Heat-bath dynamics of sequences of 4 letters with forbidden neighbours

Each site of an infinite chain holds one of a, b, c, d. There may be no string bb, bd, ca, cb, cc or da. All allowed configurations have equal weight. At rate 1 each site is redrawn given all the others. Bound the generator's gap Δ in equilibrium.

All bounds are rounded outwards (lower ones down, upper ones up). The percentage width comes from the printed bounds.

Minus the generator is H = Σhᵢ, with projectors hᵢ = 1 − (conditional average over site i). In each context, with a dot for that site, the odds of a:b:c:d are
1:1:0:0 in a·a
1:0:0:1 in a·b
1:1:0:1 in a·c
1:0:1:1 in a·d
1:0:1:0 in b·d
0:1:0:1 in d·c
0:0:1:1 in d·d
Elsewhere its value is forced.
The moves connect all fillings of 7 or more sites, so only constants are invariant.

H² is H plus anticommutators, and only nearby ones can be negative. They obey {hᵢ,hⱼ} ≥ −c(hᵢ + hⱼ), with c the largest canonical correlation below 1 between the two sites, given the rest. The leading cases, one for each nonzero value:
context | joint weights | c²
a··a | [[1,1,0,0], [1,0,0,0], [0,0,0,0], [0,1,0,0]] | 1/2
a··b | [[1,0,0,1], [1,0,0,0], [0,0,0,1], [0,0,0,1]] | 7/12
a··c | [[1,1,0,1], [1,0,0,0], [0,0,0,1], [0,1,0,1]] | 36x² − 25x + 3 = 0, x = (25 + √193)/72
a··d | [[1,0,1,1], [1,0,1,0], [0,0,0,1], [0,0,1,1]] | 36x² − 17x + 1 = 0, x = (17 + √145)/72
b··b | [[1,0,0,1], [0,0,0,0], [0,0,0,1], [0,0,0,0]] | 1²/(2·1·1·2) = 1/4
b··c | [[1,1,0,1], [0,0,0,0], [0,0,0,1], [0,0,0,0]] | 1/3
d··d | [[0,0,0,0], [1,0,1,0], [0,0,0,1], [0,0,1,1]] | 16x² − 12x + 1 = 0, x = (3 + √5)/8
So c ≤ 0.81: H² ≥ (1 − 2c)H has coefficient −0.62 and fails.

The transfer matrix on a, b, c, d is [[1,1,1,1], [1,0,1,0], [0,0,0,1], [0,1,1,1]]. From x⁴ − 2x³ − x² + 1 = 0 its top eigenvalue is 2.349, with left vector (1, 1.349, 1.923, 2.167) and right (1, 0.5299, 0.2445, 0.5742). Unrounded, these give P(aa) = 0.124, P(ab) = 0.066, P(ac) = 0.030, P(ad) = 0.071, P(ba) = 0.167, P(bc) = 0.041, P(cd) = 0.137, P(db) = 0.143, P(dc) = 0.066, P(dd) = 0.155.

Upper bounds. A test function Σₓe^(ikx)uₓ gives Δ ≤ f/S, its Dirichlet form over its variance, per site. Below, [w] is 1 where the string w occurs and 0 elsewhere. For u = [db] at k = 2π/3, f sums probability × rate × |change|² over one direction of each move that contributes: a(d→a)b 0.0280 × 1/2 × 1; d(d→b)c 0.0280 × 1/2 × 1. S is the Fourier sum of the covariances at all distances, and both come from unrounded values. The best few distinct bounds from each length of string, with k the best multiple of π/2 or π/3 for each u:
u | mean | covariance at distance 0, 1, … | k | S | f | Δ ≤
[a] | 0.292 | 0.207, 0.0391, 0.0207 | 0 | 0.3404 | 0.08977 | 0.264
[b] | 0.208 | 0.165, −0.0434, −0.00565 | π | 0.226 | 0.0491 | 0.218
[a] − [b] | 0.0832 | 0.493, −0.116, 0.00926 | π | 0.709 | 0.200 | 0.283
[a] − [d] | −0.0713 | 0.649, 0.202, 0.0266 | 0 | 1.167 | 0.2364 | 0.203
[ba] | 0.167 | 0.139, −0.0280, 0.00232 | π | 0.2031 | 0.04690 | 0.231
[db] | 0.143 | 0.122, −0.0203, −0.0203 | 2π/3 | 0.168 | 0.0280 | 0.167
Optimizing u on 2, 3, 4, 5 sites (6, 14, 33, 77 parameters, 0.04 s) gives Δ ≤ 0.0906, 0.0558, 0.0467, 0.0439 at k = 11π/16, 2π/3, 31π/48, 31π/48.

Lower bounds. Let εₘ be the least nonzero level of m consecutive terms with the worst fixed boundary. Terms more than 1 apart commute, so their products are ≥ 0, and ‖h‖ ≤ 1. Squaring the block and adding its translates, as Knabe did, then gives Δ ≥ (mεₘ − 1)/(m − 1), which no length below makes positive. A semidefinite program also finds a γ for which H² − γH splits into positive m-term pieces and positive distant products, so Δ ≥ γ.
m | largest matrix | εₘ ≥ | that boundary | unknowns in the program | γ | seconds
2 | 8 | 0.1909 | d…d | 11 | fails (≈ −0.39) | 0.02
3 | 19 | 0.0595 | d…d | 97 | fails (≈ −0.083) | 0.04
4 | 45 | 0.0362 | d…b | 637 | fails (≈ −0.026) | 0.2
5 | 106 | 0.0128 | d…a | 3770 | 0.00980 | 11
6 | 249 | 0.0128 | c…a | – | not run | 0.1

So 0.00980 ≤ Δ ≤ 0.0439, a width of 78% of the upper bound.